Boundary terms in a cluster bound for the Kondo lattice model on the square lattice of columnar dimers at n = 1/3

Spin-½ electrons move on an infinite two-dimensional lattice with sites A and B in each cell. Each site i also has a localized spin ½, labelled i′. Each cell's bonds, with the far end's cell offset in brackets, are of three types:
  α (dimers): A–B, with t = 1
  β (between dimers): B–A(1,0), with t = 0.7
  γ (between dimers): A–A(0,1), B–B(0,1), with t = 0.7
Each site has four bonds.

  H = −Σ_bonds t T_ij + Σ_sites J_K S_i·S_i′,

with T_ij = Σ_σ (c†_iσ c_jσ + h.c.), n_i = n_i↑ + n_i↓ and S_i the spin at i. Here J_K = 6. There are n = 1/3 electrons per site, or 2/3 per cell, and e is the ground-state energy per site.

Take the cluster A00 B00 B01 A10, with sites numbered 1 to 4 in that order. Sites are named by position, so B10 is site B of cell (1,0). Which equalities between the means of equivalent operators raise its lower bound on e most, once the weights of H's own terms are optimized?

Bounds are rounded outwards (lower ones down, upper ones up). Gaps and percentages come from the printed numbers.

Averaging a ground state over the lattice's symmetries keeps its energy and gives equivalent terms equal means. All sites are equivalent. So if a cluster operator h has the same total coefficient, for each type of term, as one cell of H − μ Σ n_i, then 2e − (2/3)μ = ⟨h⟩, which is at least the lowest level λ of h over all sectors of particle number and Sᶻ. Each bound has its own best μ, and a cluster's means refer to a mixture of the lowest states of h with the right density. The cluster has the bonds α 12, β 24, γ 23. Equal weights give
  h = −T_12 − 0.7 T_24 − 1.4 T_23 + 3(S_1·S_1′ + S_2·S_2′ + S_3·S_3′ + S_4·S_4′) − μ[0.5(n_1 + n_2 + n_3 + n_4)],
and e ≥ −2.2007 at μ ≈ −4.76. The largest sector has 346 states. Some of the means that should agree are (uncertified)
  S_1·S_1′ −0.213, S_2·S_2′ −0.353, S_3·S_3′ −0.280, S_4·S_4′ −0.048;
  n_1 0.306, n_2 0.538, n_3 0.414, n_4 0.076.
The optimized weights, at μ = −5.21, round to
  h = −T_12 − 0.7 T_24 − 1.4 T_23 + 2.34 S_1·S_1′ + 4.85 S_2·S_2′ + 3.36 S_3·S_3′ + 1.45 S_4·S_4′ + 1.79 n_1 + 4.81 n_2 + 2.72 n_3 + 1.1 n_4.
With 0, 1, 2, … electrons the lowest levels are about 0.00, −0.766, −0.771, −0.732, 0.56, 2.89, 6.54, 11.85, 20.84. The proved minimum gives e ≥ [−0.7711 − 5.21 × 2/3]/2 ≥ −2.1223. A separate certificate, not shown, has less rounded coefficients, and its own minimum over all particle numbers gives −2.1207.

Upper bounds come from trial states. Uncorrelated sites, filled at random so as to minimize just the on-site terms, have energy −1.5. A Fermi sea among frozen local spins (a net spin of 0.33 per site) gives e ≤ −1.0904. Separate strips holding 3/4 of the bonds, in matrix-product states of bond dimension 120, give e ≤ −1.8398. A gap is the distance from a lower bound to −1.8398, relative to the energy −1.5 + 1.8398 = 0.3398 gained over the uncorrelated sites.

If operators F and G are equivalent in the lattice, a multiple of F − G may be added to h, and the best one forces ⟨F⟩ = ⟨G⟩. We write X_ij = Σ_σ (c†_iσ c_jσ + h.c.) n_i,−σ and S_ij = ½ c†_i σ c_j + h.c. (σ being the Pauli matrices). For the five types of operator whose means disagree most, among simple ones on up to three orbitals, imposing just the most violated relation gives
  S_4′·S_24 − S_2′·S_24, with mean 0.069: e ≥ −2.1106;
  S_1′·S_12 − S_2′·S_12, with mean 0.046: e ≥ −2.1119;
  S_4′·S_34 − S_3′·S_34, with mean 0.038: e ≥ −2.1194;
  S_3′·S_23 − S_2′·S_23, with mean 0.021: e ≥ −2.1155;
  S_1′·S_2 − S_1·S_2′, with mean 0.019: e ≥ −2.1180.
Each step below makes such trials and keeps the best, reoptimizing all coefficients. An arrow is a translation, and ~ another symmetry.
step | F | G | their sites | ⟨F⟩, ⟨G⟩ before | both after | lower bound | its rise as a share of the starting gap
1 | S_4′·S_24 | S_2′·S_24 | A10 B00 ~ B00 A10 | −0.137, −0.206 | −0.166 | −2.1106 | 3.6%
2 | S_1′·S_12 | S_2′·S_12 | A00 B00 ~ B00 A00 | −0.212, −0.268 | −0.236 | −2.0994 | 4.0%
3 | S_3′·S_23 | S_2′·S_23 | B01 B00 ~ B00 B01 | −0.275, −0.313 | −0.289 | −2.0890 | 3.7%
4 | n_2 S_2′·S_4′ | n_4 S_2′·S_4′ | B00 A10 ~ A10 B00 | 0.027, 0.014 | 0.029 | −2.0887 | 0.1%
5 | X_24 | X_42 | B00 A10 ~ A10 B00 | 0.008, 0.002 | 0.008 | −2.0886 | 0.04%
6 | S_4′·S_34 | S_3′·S_34 | A10 B01 ~ B01 A10 | −0.157, −0.174 | −0.164 | −2.0885 | 0.04%

Optimizing the weights of H's terms imposes 6 relations and gives −2.1207. Whole families (on any orbitals, primed or not), with d_i = n_i↑ n_i↓, add to that:
family | more relations | lower bound | share of that gap closed
+ S_k·S_ij | 5 | −2.0888 | 11%
+ S_i·S_j | 5 | −2.1089 | 4.2%
+ n_k S_i·S_j | 15 | −2.1091 | 4.1%
+ d_k S_i·S_j | 15 | −2.1177 | 1.1%
+ X_ij | 5 | −2.1184 | 0.8%
+ d_i | 3 | −2.1190 | 0.6%
+ the families on up to two orbitals together | 18 | −2.1041 | 5.9%
+ the families on up to three orbitals together | 53 | −2.0867 | 12%
The single families' largest mismatches at the optimized weights are S_4′·S_24 −0.137 against S_2′·S_24 −0.206; S_1′·S_2 −0.042 against S_1·S_2′ −0.061; n_3 S_2′·S_3′ 0.058 against n_2 S_2′·S_3′ 0.051; d_2 S_2′·S_4′ 0.000 against d_4 S_2′·S_4′ −0.001; X_43 0.015 against X_34 0.002; d_4 0.002 against d_3 0.00006.
The family n_i d_j, with five relations, gains next to nothing alone and has no row. The last row took 8 s from a warm start, and the six chosen relations reach 95% of its gain over their starting point.

The gap 0.2469 of the best bound splits among the terms of H by the difference of their uncertified means:
term | coefficient per site | mean in the bound | in the best trial state | part of the gap
S_i·S_i′ | 6 | −0.2305 | −0.2406 | −0.061
T_ij on α bonds | −0.5 | 0.4431 | 0.4303 | 0.006
T_ij on β bonds | −0.35 | 0.3192 | 0.0000 | 0.112
T_ij on γ bonds | −0.7 | 0.5292 | 0.2584 | 0.190

Result: −2.0867 ≤ e ≤ −1.8398, a gap of 73%. The lower bound comes from adding the families on up to three orbitals together, by a separate certificate that is not shown.